Sums of squares for the bond-alternating XXZ chain

Each cell n ∈ ℤ has two spins ½, with Pauli matrices (Xₙ, Yₙ, Zₙ) and (X′ₙ, Y′ₙ, Z′ₙ), and

H = Σₙ [XₙX′ₙ + YₙY′ₙ + ZₙZ′ₙ + 1.5 (X′ₙXₙ₊₁ + Y′ₙYₙ₊₁) + Z′ₙZₙ₊₁].

Bound the ground-state energy per cell, e, by writing H as a constant plus squares.

Bounds are rounded outwards (lower ones down, upper ones up). Gaps come from the printed numbers.

Term by term, e ≥ −7. Anticommuting terms do better: (Z₁Z′₁ + 1.5X′₁X₂)² = 3.25, (Y₁Y′₁ + Z′₁Z₂)² = 2 and (X₁X′₁ + 1.5Y′₁Y₂)² = 3.25, so e ≥ −√3.25 − √2 − √3.25 ≥ −5.020.

A square A†A has a nonnegative mean, and a Pauli string's lies in [−1, 1]. Write ≃ for equality once summed over translates.
A = 10 + 3Y₁Y′₁ + 3Z₁Z′₁ + 6X′₁X₂ + Y′₁Y₂ + Z′₁Z₂ has A†A = 156 − 18X₁X′₁ + 60Y₁Y′₁ + 60Z₁Z′₁ + 118X′₁X₂ + 8Y′₁Y₂ + 8Z′₁Z₂ + 6Y₁Y₂ + 6Z₁Z₂.
B = 10 + 4X₁X′₁ + Y₁Y′₁ + Z₁Z′₁ + 5Y′₁Y₂ + 3Z′₁Z₂ has B†B = 152 + 78X₁X′₁ + 12Y₁Y′₁ + 12Z₁Z′₁ − 30X′₁X₂ + 100Y′₁Y₂ + 60Z′₁Z₂ + 10Y₁Y₂ + 6Z₁Z₂.
C = 5Y₁Y′₁ − 4Z₁Z′₁ − 7Y′₁Y₂ + 7Z′₁Z₂ has C†C = 139 + 40X₁X′₁ + 98X′₁X₂ − 70Y₁Y₂ − 56Z₁Z₂.
The summand of H is then ≃ 0.01378 A†A + 0.0139 B†B + 0.003 C†C − 4.67948 + 0.04384 X₁X′₁ + 0.0064 Y₁Y′₁ + 0.0064 Z₁Z′₁ − 0.00304 X′₁X₂ − 0.00024 Y′₁Y₂ + 0.05576 Z′₁Z₂ − 0.01168 Y₁Y₂ + 0.00192 Z₁Z₂, so e ≥ −4.80876, after subtracting the sizes of the leftover strings.

Matrix-product states of bond dimension χ give e ≤ −4.171 (χ = 2), −4.353 (χ = 4) and −4.356 (χ = 8 to 32). From its unrounded means, the best has ⟨A†A⟩ = 12.32, ⟨B†B⟩ = 12 and ⟨C†C⟩ = 16.6. With their weights these contribute 0.170 + 0.167 + 0.050 = 0.387 to its excess of about 0.453 over −4.80876, and the leftover strings the rest. The best product state found has −2.500, which puts the correlation energy at about 1.856. Gaps to −4.356 below are fractions of that.

A semidefinite program finds the best squares built from all strings, of limited length, in a window of sites (ordered 1, 1′, 2, …), with leftover terms of H bounded by their size:

most factors | most sites spanned | window | strings | e ≥ | gap | time
1 | 1 | 4 | 13 | −7 | 142% | 0.02 s
1 | 1 | 12 | 37 | −7 | 142% | 0.02 s
2 | 2 | 4 | 40 | −4.742 | 21% | 0.02 s
2 | 2 | 10 | 112 | −4.399 | 2.3% | 0.09 s
2 | 3 | 6 | 100 | −4.481 | 6.7% | 0.08 s
3 | 3 | 4 | 112 | −4.742 | 21% | 0.05 s
3 | 3 | 6 | 208 | −4.473 | 6.3% | 0.2 s
2 | 3 | 10 | 184 | −4.398 | 2.3% | 0.5 s
3 | 3 | 8 | 304 | −4.400 | 2.4% | 2 s
3 | 4 | 6 | 397 | −4.473 | 6.3% | 0.7 s
4 | 4 | 6 | 640 | −4.473 | 6.3% | 3 s

So −4.398 ≤ e ≤ −4.356. The lower bound comes from the row (2, 3, 10), by a separate certificate that is not printed. The row (2, 2, 10) falls from −4.399 to −4.459 when the squares may not use Z′ₙ anywhere, −4.459 without Zₙ, −4.431 without Xₙ, −4.431 without Y′ₙ, −4.431 without Yₙ, −4.431 without X′ₙ, −4.422 without Y′ₙXₙ₊₁ and −4.422 without X′ₙYₙ₊₁. Other strings, which it uses no more than these, were not tested.

uncertified mean | best row's optimum | trial state
XₙX′ₙ | −0.354 | −0.287
YₙY′ₙ | −0.354 | −0.287
ZₙZ′ₙ | −0.302 | −0.253
X′ₙXₙ₊₁ | −0.854 | −0.887
Y′ₙYₙ₊₁ | −0.854 | −0.887
Z′ₙZₙ₊₁ | −0.826 | −0.869
YₙYₙ₊₁ | 0.247 | 0.210
ZₙZₙ₊₁ | 0.180 | 0.165